What does it cost to align the spins of Th⁷²⁺?

Th⁷²⁺ (argon-like thorium) has 18 electrons and a fixed nucleus, with H = Σᵢ(−½∇ᵢ² − 90/rᵢ) + W (continuum, nonrelativistic, atomic units), where W sums 1/rᵢⱼ over 153 pairs. Bound the lowest energy E(S) at total spin S = 0, 1, 3, 4, 5, 7, 8 and 9, and compare it with the ground state's, E₀.

Bounds, including those on the percentage cost of full polarization, are rounded outwards (lower ones down, upper ones up). Gaps and percentages come from the printed numbers.

The Hartree–Fock determinant [Ne] 3s² 3p⁶ ¹S gives E₀ ≤ −18237. A multiplet of spin S or more has a component with 9 + S electrons up and 9 − S down, which fill levels separately. Without W, shell n holds n² of each at −4050/n²:

S | up, by shell | down, by shell | Σ 1/(2n²) | E(S) ≥
0 | 1 + 4 + 4 | 1 + 4 + 4 | 22/9 | −19800
1 | 1 + 4 + 5 | 1 + 4 + 3 | 22/9 | −19800
3 | 1 + 4 + 7 | 1 + 4 + 1 | 22/9 | −19800
4 | 1 + 4 + 8 | 1 + 4 | 22/9 | −19800
5 | 1 + 4 + 9 | 1 + 3 | 19/8 | −19238
7 | 1 + 4 + 9 + 2 | 1 + 1 | 35/16 | −17719
8 | 1 + 4 + 9 + 3 | 1 | 67/32 | −16960
9 | 1 + 4 + 9 + 4 | 0 | 13/8 | −13163

This already excludes S ≥ 7 for the ground state. Smearing the 18 electrons to Gaussians of width s lowers their repulsion, and their difference from a screening charge (charges q shaped like exp(−r²/a²)) has a positive Coulomb energy. Dropping that square gives Onsager's inequality W ≥ Σᵢu(rᵢ) − D, with u(r) = maxₛ[Σq erf(r/√(a² + s²))/r − 1/(√(2π)s)] and D = ΣΣqq′/√(π(a² + a′²)). That leaves independent electrons, whose lowest levels we add up. In −½∇² − 90/r + u with no condition on the spin, (q, a) = (1.9, 0.017), (6.5, 0.048), (9.5, 0.14) gives D ≤ 1581.93 and, per electron, the lower bounds 1s² −3780.78, 2s² −834.63, 2p⁶ −818.59, 3s² −341.30, 3p⁶ −334.75, so E₀ ≥ −16833.46 − 1581.93 ≥ −18416.

Refitting the screening for each S, and taking a determinant of that spin, brackets each excitation energy:

S | determinant | E(S) ≤ | E(S) ≥ | E(S) − E₀
0 | [Ne] 3s² 3p⁶ | −18237 | −18416 | 0 to 179
1 | [Ne] 3s² 3p⁵ 3d | −18226 | −18405 | 0 to 190
3 | [Ne] 3s² 3p³ 3d³ | −18207 | −18383 | 0 to 209
4 | [Ne] 3s 3p³ 3d⁴ | −18191 | −18365 | 0 to 225
5 | 1s² 2s² 2p⁵ 3s 3p³ 3d⁵ | −17706 | −17870 | 367 to 710
7 | 1s² 2s² 2p³ 3s 3p³ 3d⁵ 4s 4p | −16442 | −16577 | 1660 to 1974
8 | 1s² 2s 2p³ 3s 3p³ 3d⁵ 4s 4p² | −15785 | −15905 | 2332 to 2631
9 | 1s 2s 2p³ 3s 3p³ 3d⁵ 4s 4p³ | −12155 | −12241 | 5996 to 6261

Here are the certificates for four of these rows. For S = 4, (q, a) = (1.9, 0.017), (7, 0.052), (9, 0.13) and D ≤ 1638.43 (the unrounded sum of self-energies near 84.7, 376, 249 and cross terms near 274, 147, 508). For S = 5, (q, a) = (1.9, 0.017), (6.2, 0.052), (9.8, 0.13) and D ≤ 1567.25 (the unrounded sum of self-energies near 84.7, 295, 295 and cross terms near 243, 160, 490). For S = 8, (q, a) = (1.6, 0.017), (3, 0.042), (8.4, 0.11), (5, 0.24) and D ≤ 1226.81 (the unrounded sum of self-energies near 60.1, 85.5, 256, 41.6 and cross terms near 120, 136, 37.5, 241, 69.5, 180). For S = 9, (q, a) = (1.1, 0.022), (2.8, 0.049), (8.1, 0.11), (5.9, 0.25) and D ≤ 1045.91 (the unrounded sum of self-energies near 21.9, 63.8, 238, 55.5 and cross terms near 64.7, 89.6, 29.2, 213, 73.2, 197). Lower bounds on the filled levels:

subshell | S = 4 | S = 5 | S = 8 | S = 9
1s | 1↑ 1↓ −3778.65 | 1↑ 1↓ −3787.92 | 1↑ 1↓ −3829.35 | 1↑ −3867.58
2s | 1↑ 1↓ −830.28 | 1↑ 1↓ −834.81 | 1↑ −858.87 | 1↑ −872.35
2p | 3↑ 3↓ −814.30 | 3↑ 2↓ −819.77 | 3↑ −847.11 | 3↑ −863.49
3s | 1↑ −339.45 | 1↑ −340.66 | 1↑ −350.10 | 1↑ −355.08
3p | 3↑ −332.71 | 3↑ −334.14 | 3↑ −344.71 | 3↑ −350.40
3d | 4↑ −321.22 | 5↑ −322.93 | 5↑ −335.54 | 5↑ −341.48
4s | empty | empty | 1↑ −187.39 | 1↑ −189.47
4p | empty | empty | 2↑ −184.80 | 3↑ −187.12

So E(4) ≥ −16726.12 − 1638.43 ≥ −18365, E(5) ≥ −16302.04 − 1567.25 ≥ −17870, E(8) ≥ −14677.82 − 1226.81 ≥ −15905 and E(9) ≥ −11194.91 − 1045.91 ≥ −12241. As −17870 > −18237, every ground state of Th⁷²⁺ has S ≤ 4. S = 4 is not excluded: its determinant is 46 above the best one, but its gap is 174. Between neighbouring rows the bounds prove E(4) < E(5), E(5) < E(7), E(7) < E(8) and E(8) < E(9).

Each gap, split by evaluating the steps in the determinant, against its exchange energy X (uncertified):

S | gap | smearing loss | dropped square | the rest | X | gap/X
0 | 179 | 81 | 96 | 2 | 199 | 0.90
1 | 179 | 81 | 96 | 2 | 199 | 0.90
3 | 176 | 80 | 95 | 1 | 204 | 0.86
4 | 174 | 78 | 94 | 2 | 208 | 0.84
5 | 164 | 73 | 89 | 2 | 203 | 0.81
7 | 135 | 59 | 74 | 2 | 187 | 0.72
8 | 120 | 52 | 66 | 2 | 183 | 0.66
9 | 86 | 33 | 52 | 1 | 161 | 0.53

From S = 0 to 9 the antiparallel pairs, which no Fermi hole keeps apart, go from 81 to 0, and the smearing loss from 41% to 20% of X. Full polarization costs between 32.8% and 34.0% of the total binding energy.